Second-order bounds on the C5–C6 spin correlation in [3]dendralene

[3]Dendralene, C₆H₈, is the planar all-trans zigzag CH₂–CH–C(CH₂)–CH–CH₂, numbered 1 to 5 in that order, with C6 on C3. Its chain bonds lie in the yz plane at ±30° to +y, with the even atoms towards +z, and all its angles are 120°. Its bonds, and their symmetric copies, are C1–C2 = 1.35, C2–C3 = 1.50, C3–C6 = 1.36 and C–H = 1.09 Å. Ĥ is the Coulomb Hamiltonian of 6 π electrons (38 more are frozen) in 6 orbitals: π₁² π₂² π₃² of Hartree–Fock (RHF) in cc-pVDZ, and the 3 virtual π combinations closest to the STO-3G space. Its rounded integrals define a finite-basis problem, not the continuum one. Energies are in Eh, with totals counted from E(RHF) = −231.798 Eh. The Fock levels are π₁ −0.464 (33% on C3), π₂ −0.372, π₃ −0.296 (36% on C6), π₄ 0.195 (34% on C6), π₅ 0.284 and π₆ 0.417 (35% on C3). Percentages are uncertified weights of orbitals on atoms and, below, of vectors in excitations i → a of the RHF determinant (only the largest are listed).

ψ is the lowest of 95 ¹A₁ states (in C₂v), and A is the C5–C6 spin correlation, the scalar product of the π spins on the two atoms, averaged over its C₂v images. Operators are projected on these states. Atomic orbitals are the valence STO-3G functions, projected on the active orbitals and Löwdin-orthogonalized. Enclose ⟨A⟩ in ψ with a width quadratic in the error of the trial states φ: the normalized Møller–Plesset wavefunctions through a given order. A sharp floor under the second level may be used. Bounds are rounded outwards. Widths are taken from the printed bounds; other table entries, intermediate steps and diagnostics use unrounded values.

As exceptions, shares of the width and ratios quoted in the text come from the printed numbers. The bound s on the sine of φ's angle to ψ is rounded up.

On the ¹A₁ states, verified factorizations give A₋ = −0.5 ≤ A ≤ A₊ = 0.25. The second ¹A₁ level (29% π₃² → π₄²), rounded down, is β = 0.253. A verified Cholesky factorization of Ĥ − β plus a rank-one term proves that only ψ lies below it (this step needs the whole matrix, and is not timed below). Let E and a be the means in φ, r = (Ĥ − E)φ, σ = ‖r‖ and f = (A − a)φ. By Temple and Eckart, the sine of φ's angle to ψ is at most s = σ/√(σ² + (β − E)²).

For x ⊥ φ, subtracting [Ĥ, |x⟩⟨φ| − |φ⟩⟨x|] from A leaves ⟨A⟩ unchanged since ψ is an eigenstate (the hypervirial theorem). In φ, the mean becomes a′ = a − 2⟨r, x⟩ and the spread ρ = ‖f − Kx‖, where K is Ĥ − E projected off φ. Splitting ψ along and across φ then puts ⟨A⟩ between a′ ∓ 2sρ + s²(A∓ − a′ ∓ 2σ‖x‖), and solving Kx ≈ f removes the term linear in s.

Order 4 has E = −0.0795 and σ = 0.01890, so s = 0.01890/√(0.01890² + 0.3325²) ≈ 0.0568. It has a = −0.05515, ‖f‖ = 0.2336 and ⟨r, f⟩ = 0.00112. On f, K has mean 0.36725 and root mean square 0.38103, so the best multiple is x = (0.36725/0.38103²) f = 2.53 f, with ρ = 0.2336×√(1 − (0.36725/0.38103)²) ≈ 0.0623. With x minimizing ρ among m vectors f, Kf, …:
m | ms | ρ | ‖x‖ | a′ | 2sρ | lower | upper
0 | – | 0.234 | 0 | −0.05515 | 0.0265 | −0.084 | −0.027
1 | 0.7 | 0.0623 | 0.591 | −0.06083 | 0.00707 | −0.070 | −0.052
2 | 2 | 0.0212 | 0.657 | −0.06105 | 0.00241 | −0.0650 | −0.0575
4 | 4 | 0.00333 | 0.670 | −0.06111 | 0.000378 | −0.0630 | −0.0596
8 | 6 | 0.000120 | 0.671 | −0.06108 | 1.36×10⁻⁵ | −0.0626 | −0.0599
16 | 10 | 1.92×10⁻⁷ | 0.671 | −0.06108 | 2.18×10⁻⁸ | −0.0626 | −0.0600

At m = 8 the bounds are −0.06108 − 1.36×10⁻⁵ − 0.00322×(0.4389 + 0.025) and −0.06108 + 1.36×10⁻⁵ + 0.00322×(0.3111 + 0.025). The two terms in ρ are then 1.0% of the width, against 93% at m = 0. The last x is 27% π₃² → π₄², 16% π₂ π₃ → π₄ π₅ and 11% π₁ → π₄, and its largest contributions to a′ − a are −0.0017 (π₃² → π₄²), −0.0016 (π₂ π₃ → π₄ π₅) and −0.00079 (π₂² π₃² → π₄² π₅²).

Diagonalization gives −0.061174, from which these errors are counted. Each row uses the first m within 15% of its best width (before clipping to A's range), and the last column divides its width by 0.0347, the distance from RHF's −0.0265 to the uncertified true −0.0612 (A₋ or A₊ marks a bound no better than that):
φ | dimension | σ | s | error of a | of the last a′ | width at m = 0 | m used | lower | upper | relative width
RHF | 1 | 0.240 | 0.689 | 0.035 | −0.0050 | 0.74 | 2 | −0.45 | A₊ | 20
order 1 | 31 | 0.112 | 0.335 | 0.022 | 0.00050 | 0.37 | 4 | −0.13 | 0.00 | 3.7
order 2 | 89 | 0.0602 | 0.181 | 0.015 | 0.00047 | 0.20 | 4 | −0.080 | −0.046 | 0.98
order 3 | 95 | 0.0339 | 0.102 | 0.0095 | 0.00023 | 0.11 | 8 | −0.0660 | −0.0572 | 0.25
order 4 | 95 | 0.0189 | 0.0568 | 0.0060 | 9.0×10⁻⁵ | 0.057 | 8 | −0.0626 | −0.0599 | 0.078
order 6 | 95 | 0.00538 | 0.0162 | 0.0023 | 1.0×10⁻⁵ | 0.016 | 8 | −0.06129 | −0.06107 | 0.0063
order 8 | 95 | 0.00139 | 0.00417 | 0.00078 | 8.0×10⁻⁷ | 0.0041 | 8 | −0.061183 | −0.061167 | 0.00046

From order 1 to order 8, s falls 80-fold, the plain width 90-fold and the corrected one 8100-fold. The RHF value, −0.0265277, is first excluded by order 2, and order 8 proves that correlation in this space lowers ⟨A⟩ by 0.034639 to 0.034656. ⟨A⟩ is negative, as order 2 is the first to prove.

Changing C1–C2 from 1.35 Å, with new orbitals, order 8 gives:
C1–C2 | RHF | range | s | m | ρ | a′ | lower | upper
1.20 Å | −0.021 | [−0.5, 0.25] | 0.0024 | 16 | 7.6×10⁻⁸ | −0.0446910 | −0.0446936 | −0.0446893
1.50 Å | −0.033 | [−0.5, 0.25] | 0.0074 | 16 | 2.2×10⁻⁷ | −0.080631 | −0.080654 | −0.080612
1.60 Å | −0.037 | [−0.5, 0.25] | 0.011 | 16 | 4.0×10⁻⁷ | −0.094943 | −0.094990 | −0.094902

So ⟨A⟩ falls at each step from 1.20 Å to 1.60 Å.